Three proposed lower bounds for three attracting masses, 7, 7 and 9

In the 3D continuum (ħ = 1), three particles with masses 7, 7 and 9 have
H = p₁²/14 + p₂²/14 + p₃²/18 − 2/r₁₂ − 3/r₁₃ − 1/r₂₃.
E is the bottom of the spectrum at zero total momentum, with no exchange symmetry imposed.
Test these claims.
(a) The local energy of exp(−7r₁₂/2 − 189r₁₃/32 − 63r₂₃/32) is at least its value for a large triangle, where the 1/r terms vanish and no cosine exceeds 1: E ≥ (−7 − 567/32 − 63/32 − 189/16 − 63/16 − 1323/256)/4.
(b) With reduced masses 7/2, 63/16 and 63/16, no pair can lie below its own ground state, so E ≥ −7 − 567/32 − 63/32.
(c) The local energy of exp(−7r₁₂ − 189r₁₃/16 − 63r₂₃/16) is −427/16 − (189/16)·cos θ₁ − (63/16)·cos θ₂ − (1323/256)·cos θ₃, with θᵢ the angle at i. A triangle's cosines sum to at most 3/2, at 60°, so E ≥ −427/16 − (189/16 + 63/16 + 1323/256)/2.

Final and intermediate bounds are rounded outwards (lower ones down, upper ones up) unless marked otherwise, with their coefficients rounded in the safe direction. The gap comes from the printed bounds.

1. A trial state. Any state's mean energy bounds E from above. Put r₁₂ = x + y, r₁₃ = x + z, r₂₃ = y + z, with volume r₁₂r₁₃r₂₃ dx dy dz. For the weight exp(−αx − βy − γz), let Π = αβγ. In units of 1/Π³, the overlap (the integral of 1) is 2(α + β + γ)(αβ + αγ + βγ) − 4Π, and the integral of 1/r₁₂ is 2α²β² + (α + β + γ)Π. By parts, ψ = e^(−F) has ⟨p²⟩ = ⟨∇²F⟩/2. Take ψ = exp(−2r₁₂ − 3r₁₃ − 3r₂₃/2).
ψ² has (α, β, γ) = (10, 7, 9), Π = 630 and overlap 2·26·223 − 4·630 = 9076. 1/r₁₂ gives 2·70² + 16380 = 26180, 1/r₁₃ gives 2·90² + 16380 = 32580 and 1/r₂₃ gives 2·63² + 16380 = 24318.
Then p₁² gives 2·26180 + 3·32580 = 150100, p₂² gives 2·26180 + (3/2)·24318 = 88837 and p₃² gives 3·32580 + (3/2)·24318 = 134217. The kinetic energy is (1/14)·150100 + (1/14)·88837 + (1/18)·134217 = 171664/7 and the net attraction is 2·26180 + 3·32580 + 24318 = 174418.
Multiplying the exponents by λ gives ⟨H⟩ ≤ 2.7021λ² − 19.217λ. At λ ≈ 3.556, E ≤ −19.217²/(4·2.7021) ≤ −34.16.

2. A bound that holds. Each of these momenta is conjugate to its pair's separation, and is squared using p₁ + p₂ + p₃ = 0:
k₁₂ = 0.3p₁ − 0.7p₂, k₁₂² = 0.3p₁² + 0.7p₂² − 0.21p₃²
k₁₃ = 0.47p₁ − 0.53p₃, k₁₃² = 0.47p₁² − 0.2491p₂² + 0.53p₃²
k₂₃ = 2p₂/3 − p₃/3, k₂₃² = −2p₁²/9 + 2p₂²/3 + p₃²/3
The kinetic energy is at least 0.0963k₁₂² + 0.113k₁₃² + 0.0476k₂₃², term by term:
p₁²: 0.3·0.0963 + 0.47·0.113 − (2/9)·0.0476 ≤ 1/14
p₂²: 0.7·0.0963 − 0.2491·0.113 + (2/3)·0.0476 ≤ 1/14
p₃²: −0.21·0.0963 + 0.53·0.113 + (1/3)·0.0476 ≤ 1/18
As ak² − g/r ≥ −g²/(4a), E ≥ −(4/0.0963 + 9/0.113 + 1/0.0476)/4 ≥ −35.55.

3. The claims.
(a) comes to −11.91 (rounded down), and is false: the trial state lies at least 22.25 below it. Those exponents are half the cusp values, so −1/r₁₂ − 3/(2r₁₃) − 1/(2r₂₃) is left over and the local energy has no lower bound.
(b) comes to −26.69 (rounded down), and is false: the trial state lies at least 7.47 below it. At zero total momentum the pairs' kinetic energies add up to the total only with the weights (mᵢ + mⱼ)/23, which are 14/23, 16/23 and 16/23.
(c) comes to −37.14 (rounded up). That's true, as E ≥ −35.55, but the argument fails. With unequal weights the equilateral triangle isn't the worst: the cosine terms reach ((189/16)·(1323/256)/(63/16) + (189/16)·(63/16)/(1323/256) + (1323/256)·(63/16)/(189/16))/2 ≈ 13.11, not 10.46.

Result: −35.55 ≤ E ≤ −34.16. The gap is 4.1% of the trial state's total binding, 34.16.